Three lower bounds compared for a three-term power-law potential in three dimensions

(a) A particle in three dimensions has H = −∇² + V with V = r²/10 − 4/r + 2/r² (ħ²/2m = 1). E₀ is its lowest energy. Bound E₀ by a solvable potential, by a factorization and by Temple's inequality.
(b) As in (a), with V = r²/5 − 4/r + 2/r².

Bounds are rounded outwards (lower ones down, upper ones up), and energy variances are rounded up. Gaps, percentages and ratios of misses come from the rounded numbers as printed.

(a) The ground state has no node, so work among radial states. Here ∇²ψ = ψ″ + 2ψ′/r, with weight r².

The Kratzer potential V₀ = 2/r² − 5/r has levels eₙ = −25/(4(n + 2)²). Since
  r(V − V₀ − 7/8) = r³/10 − 7r/8 + 1 = (r − 5/3)²(r/10 + 23/96) + (3/32)(r − 17/9)² ≥ 0
min–max gives E₀ ≥ −25/16 + 7/8 = −11/16.

For real W(r), integrating ‖ψ′ + Wψ‖² by parts gives H = A†A + U, with A = d/dr + W and U = V + div W − W², where div W = W′ + 2W/r (it is enough to treat ψ that vanish near r = 0). As A†A ≥ 0, E₀ ≥ inf U, and a number lies under U if the difference can be written with no negative term. With W = kr + b + a/r, U = (1/10 − k²)r² − 2bkr − 2ak − b² + 3k + (−2ab + 2b − 4)/r + (−a² + a + 2)/r², and inf U is largest near a = −0.931, b = 0.863 and k = 0.206. For W = r/5 + 87/100 − 93/(100r),
  div W = 3/5 + 87/(50r) − 93/(100r²) and W² = r²/25 + 87r/250 + 3849/10000 − 8091/(5000r) + 8649/(10000r²)
  U = 3r²/50 − 87r/250 + 2151/10000 − 3209/(5000r) + 2051/(10000r²)
  r²(U + 511/1000) = 3r⁴/50 − 87r³/250 + 7261r²/10000 − 3209r/5000 + 2051/10000 = (3/50)(r² − 29r/10 + 11/6)² + (3/2000)(r − 19/15)² + 77/75000 ≥ 0
so E₀ ≥ −511/1000 = −0.511.

Let E₁ be the next level in this sector. The Kratzer potential V₀ = 2/r² − 8/r has levels eₙ = −16/(n + 2)². Since
  r(V − V₀ − 11/5) = r³/10 − 11r/5 + 4 = (r − 8/3)²(r/10 + 119/240) + (3/80)(r − 32/9)² ≥ 0
min–max gives E₁ ≥ −16/9 + 11/5 = 19/45 > 2/5. If E₁ ≥ ρ, then (H − E₀)(H − ρ) ≥ 0, so a state of mean energy η < ρ and variance σ² gives Temple's bounds η − σ²/(ρ − η) ≤ E₀ ≤ η.

For ψ = φ = r e^(−5r/4), (H + 25/16)ψ = (r²/10 + 1/r)φ. Averaging over the normalized φ², ⟨rⁿ⁺¹⟩/⟨rⁿ⟩ = 2(n + 5)/5, so ⟨1/r²⟩ = 25/48, ⟨1/r⟩ = 5/8, ⟨r⟩ = 2, ⟨r²⟩ = 24/5 and ⟨r⁴⟩ = 5376/125. Then
  (ψ, (H + 25/16)ψ) = ⟨r²/10 + 1/r⟩ = 12/25 + 5/8 = 221/200
  ‖(H + 25/16)ψ‖² = ⟨r⁴/100 + r/5 + 1/r²⟩ = 1344/3125 + 2/5 + 25/48 = 202637/150000
so η = −25/16 + 221/200 = −183/400 and σ² = 202637/150000 − (221/200)² < 0.13. Thus E₀ ≥ −183/400 − 0.13/(2/5 + 183/400) > −0.610.

So −0.511 ≤ E₀ ≤ −0.457, a gap of 3.8% of the zero-point energy (1.41). Numerically (uncertified) E₀ ≈ −0.4974. On the same scale the lower bounds −0.688, −0.511 and −0.610 miss it by 14%, 0.96% and 8.0%, and the upper by 2.9%. Here the factorization comes 0.1126/0.0136 ≈ 8.3 times closer than Temple's inequality.

(b) The Kratzer potential V₀ = 2/r² − 16/(3r) has levels eₙ = −64/(9(n + 2)²). Since
  r(V − V₀ − 4/3) = r³/5 − 4r/3 + 4/3 = (r − 3/2)²(r/5 + 71/120) + (1/120)(r − 1/2)² ≥ 0
min–max gives E₀ ≥ −16/9 + 4/3 = −4/9.

With W = kr + b + a/r, U = (1/5 − k²)r² − 2bkr − 2ak − b² + 3k + (−2ab + 2b − 4)/r + (−a² + a + 2)/r², and inf U is largest near a = −0.921, b = 0.825 and k = 0.324. For W = r/3 + 4/5 − 9/(10r),
  div W = 1 + 8/(5r) − 9/(10r²) and W² = r²/9 + 8r/15 + 1/25 − 36/(25r) + 81/(100r²)
  U = 4r²/45 − 8r/15 + 24/25 − 24/(25r) + 29/(100r²)
  r²(U + 4/25) = 4r⁴/45 − 8r³/15 + 28r²/25 − 24r/25 + 29/100 = (4/45)(r² − 3r + 9/5)² + 1/500 ≥ 0
so E₀ ≥ −4/25 = −0.16.

The Kratzer potential V₀ = 2/r² − 8/r has levels eₙ = −16/(n + 2)². Since
  r(V − V₀ − 11/4) = r³/5 − 11r/4 + 4 = (1/5)r(r − 5/2)² + (r − 2)² ≥ 0
min–max gives E₁ ≥ −16/9 + 11/4 = 35/36 > 9/10.

For ψ = (1 + 2r)φ with φ = r e^(−2r), Hψ = (2r³/5 + r²/5 − 8r + 12 − 4/r)φ. Averaging over the normalized φ², ⟨rⁿ⁺¹⟩/⟨rⁿ⟩ = (n + 5)/4, so ⟨1/r²⟩ = 4/3, ⟨1/r⟩ = 1, ⟨r⟩ = 5/4, ⟨r²⟩ = 15/8, ⟨r³⟩ = 105/32, ⟨r⁴⟩ = 105/16, ⟨r⁵⟩ = 945/64 and ⟨r⁶⟩ = 4725/128. Then
  ‖ψ‖² = ⟨4r² + 4r + 1⟩ = 15/2 + 5 + 1 = 27/2
  (ψ, Hψ) = ⟨4r⁴/5 + 4r³/5 − 79r²/5 + 16r + 4 − 4/r⟩ = 21/4 + 21/8 − 237/8 + 20 + 4 − 4 = −7/4
  ‖Hψ‖² = ⟨4r⁶/25 + 4r⁵/25 − 159r⁴/25 + 32r³/5 + 328r²/5 − 968r/5 + 208 − 96/r + 16/r²⟩ = 189/32 + 189/80 − 3339/80 + 21 + 123 − 242 + 208 − 96 + 64/3 = 179/96
so η = (−7/4)/(27/2) = −7/54 and σ² = (179/96)/(27/2) − (7/54)² < 0.122. Thus E₀ ≥ −7/54 − 0.122/(9/10 + 7/54) > −0.249.

So −0.160 ≤ E₀ ≤ −0.129, a gap of 1.9% of the zero-point energy (1.67). Numerically (uncertified) E₀ ≈ −0.1443. On the same scale the lower bounds −0.445, −0.160 and −0.249 miss it by 18%, 0.94% and 6.3%, and the upper by 0.92%. Here the factorization comes 0.1047/0.0157 ≈ 6.7 times closer than Temple's inequality.